Contact forces on a line: energy bounds for AAB, AAC and AABC with masses 2 : 2 : 1

Particles on a continuous line, at zero total momentum, have H = Σpᵢ²/2mᵢ − Σgᵢⱼ δ(xᵢ − xⱼ), with ħ = 1, masses m_A = 2, m_B = 2 and m_C = 1, and couplings g_AA = 0, g_AB = 2, g_AC = 2 and g_BC = 1. Like particles are bosons. Bound the bottom E of the spectrum of AAB, AAC and AABC, and test its stability.

Bounds given as decimals are rounded outwards (lower ones down, upper ones up), and decimal values of ε down. Percentages come from the printed numbers.

Pairs. If the kinetic energy is shared out as Σaᵢⱼpᵢⱼ², with pᵢⱼ conjugate to xᵢ − xⱼ, each attractive pair contributes at least −g²/4a. With μ the reduced mass, the naive a = 1/[2μ(N − 1)], for N particles, drops the pairs' overall motion, and Hall and Post's a = (mᵢ + mⱼ)/(2μΣm) does not. Their optimized version also mixes spectators' momenta into each pᵢⱼ (particles are numbered alphabetically). Percentages are gaps to the best upper bound, relative to its size.
For AAB, the attractive pairs AB get a = 1/4 and E ≥ 2 × (−4) = −8 (93%), or a = 1/3 and E ≥ 2 × (−3) = −6 (44%). With p₁₃ = (p₁ − p₃)/2 − (19/82)p₂, the shares can be a = 0.46625, rounded down, and E ≥ −4.290 (3.3%).
For AAC, the attractive pairs AC get a = 3/8 and E ≥ 2 × (−8/3) = −16/3 (85%), or a = 9/20 and E ≥ 2 × (−20/9) = −40/9 (54%). With p₁₃ = (p₁ − p₃)/2 − (2/17)p₂, the shares can be a = 0.6541, rounded down, and E ≥ −3.058 (5.9%).
For AABC, the attractive pairs AB, AC and BC get a = (1/6, 1/4, 1/4) and E ≥ 2 × (−6) + 2 × (−4) − 1 = −21 (116%), or a = (2/7, 9/28, 9/28) and E ≥ 2 × (−7/2) + 2 × (−28/9) − 7/9 = −14 (44%). With p₁₃ = (p₁ − p₃)/2 − (55/362)p₂ − (1/181)p₄, p₁₄ = (p₁ − p₄)/2 + (9/254)p₂ + (71/508)p₃ and p₃₄ = (p₃ − p₄)/2 + (73/504)(p₁ + p₂), the shares can be a = (0.36722, 0.43431, 0.21489), rounded down, and E ≥ −11.215 (15%).

Orderings. Cut space into the orderings of the particles, and split each contact's g into shares y and y′ for the two orderings that meet there. In one ordering, give the particles numbers u that step up by y from left to right. Completing the squares |∂ᵢΨ + 2mᵢuᵢΨ|², with Σmu shifted to 0, absorbs those shares and leaves the energy ε = −2[Σmu² − (Σmu)²/Σm], so E ≥ min ε. One choice is y = g/2. Another is Barta's, 2mᵢuᵢ = −∂ᵢ ln ψ for ψ = exp(−Σκᵢⱼ|xᵢ − xⱼ|) with κ = μg, and then ε is ψ's local energy. Mirror images are counted together.
For AAB, κ = 0 (AA) and 2 (AB).
ordering | ε for y = g/2 | 2mu from ψ | its ε
AAB | −8/3 | −2, −2, 4 | −6
ABA | −8 | −2, 0, 2 | −2
Halving is limited by ABA, where u = (0, 1, 2) and E ≥ −2[10 − 6²/6] = −8 (93%). Barta's choice is limited by AAB, and gives E ≥ −6 (44%).
For AAC, κ = 0 (AA) and 4/3 (AC).
ordering | ε for y = g/2 | 2mu from ψ | its ε
AAC | −8/5 | −4/3, −4/3, 8/3 | −40/9
ACA | −8 | −4/3, 0, 4/3 | −8/9
Halving is limited by ACA, where u = (0, 1, 2) and E ≥ −2[9 − 5²/5] = −8 (177%). Barta's choice is limited by AAC, and gives E ≥ −40/9 (54%).
For AABC, κ = 0 (AA), 2 (AB), 4/3 (AC) and 2/3 (BC).
ordering | ε for y = g/2 | 2mu from ψ | its ε
AABC | −5 | −10/3, −10/3, 10/3, 10/3 | −125/9
AACB | −45/7 | −10/3, −10/3, 2, 14/3 | −13
ABAC | −104/7 | −10/3, −2/3, 2/3, 10/3 | −77/9
ABCA | −90/7 | −10/3, −2/3, 2/3, 10/3 | −53/9
ACAB | −136/7 | −10/3, −2/3, −2/3, 14/3 | −77/9
BAAC | −40/7 | −14/3, 2/3, 2/3, 10/3 | −101/9
Halving is limited by ACAB, where u = (0, 1, 2, 3) and E ≥ −2[27 − 11²/7] = −136/7 (99%). Barta's choice is limited by AABC, and gives E ≥ −125/9 (43%).

Best shares. Maximizing min ε, with y + y′ ≥ g at each contact, is a convex problem, whose solution is rounded here. The last column compares its multipliers with the orderings' probabilities in the best one-term trial state, each rounded so that they add up to 1. For AAB:
ordering | y | ε | probability
AAB | 0, 1.27 | −4.302 | 0.634 / 0.554
ABA | 0.73, 0.73 | −4.264 | 0.366 / 0.446
So E ≥ −4.302, and with six decimals in y, E ≥ −4.288 (3.2%, 0.04 s).
For AAC:
ordering | y | ε | probability
AAC | 0, 1.38 | −3.048 | 0.691 / 0.586
ACA | 0.62, 0.62 | −3.076 | 0.309 / 0.414
So E ≥ −3.076, and with six decimals in y, E ≥ −3.056 (5.8%, 0.01 s).
For AABC:
ordering | y | ε | probability
AABC | 0, 1.384, 0.74 | −9.847 | 0.180 / 0.154
AACB | 0, 1.514, 0.26 | −9.852 | 0.122 / 0.109
ABAC | 0.752, 0.616, 1.225 | −9.856 | 0.210 / 0.217
ABCA | 0.907, 0.5, 0.775 | −9.857 | 0.155 / 0.188
ACAB | 0.593, 0.486, 1.093 | −9.849 | 0.145 / 0.154
BAAC | 1.248, 0, 1.407 | −9.851 | 0.188 / 0.178
So E ≥ −9.857, and with six decimals in y, E ≥ −9.852 (1.1%, 0.03 s).

Upper bounds. The state exp(−Σ c × gap between neighbours) is continuous if each rate c depends only on the two groups that the gap separates, and an ordering then has weight Π1/c, as does its mirror image.
For AAB, ψ has c = 2 (A|AB) and 4 (B|AA), and the weighted mean of its ε gives E ≤ −4. Rates (2.3, 3.7) give −4.121, and a sum of six such terms gives −4.154 (0.2 s).
For AAC, ψ has c = 4/3 (A|AC) and 8/3 (C|AA), and the weighted mean of its ε gives E ≤ −8/3. Rates (1.7, 2.4) give −2.846, and a sum of six such terms gives −2.888 (0.3 s).
For AABC, ψ has c = 10/3 (A|ABC), 14/3 (B|AAC), 10/3 (C|AAB), 20/3 (AA|BC) and 4 (AB|AC), and the weighted mean of its ε gives E ≤ −9.529. Rates (3.7, 4.5, 3.2, 6.2, 4.4) give −9.685, and a sum of six such terms gives −9.740 (2.9 s).

Result. The same method bounds the fragments, whose energies are the break-up thresholds. For AAB, −4.288 ≤ E ≤ −4.154. The thresholds obey E(AB) ≥ −2 and E(AA) ≥ 0, so AAB is stable by at least 2.1. For AAC, −3.056 ≤ E ≤ −2.888. The thresholds obey E(AC) ≥ −4/3 and E(AA) ≥ 0, so AAC is stable by at least 1.5. For AABC, −9.852 ≤ E ≤ −9.740. The thresholds obey E(ABC) ≥ −4.576, E(AAB) ≥ −4.288, E(AC) + E(AB) ≥ −3.334 and E(AAC) ≥ −3.056, and the rest are no lower than the last, so AABC is stable by at least 5.1.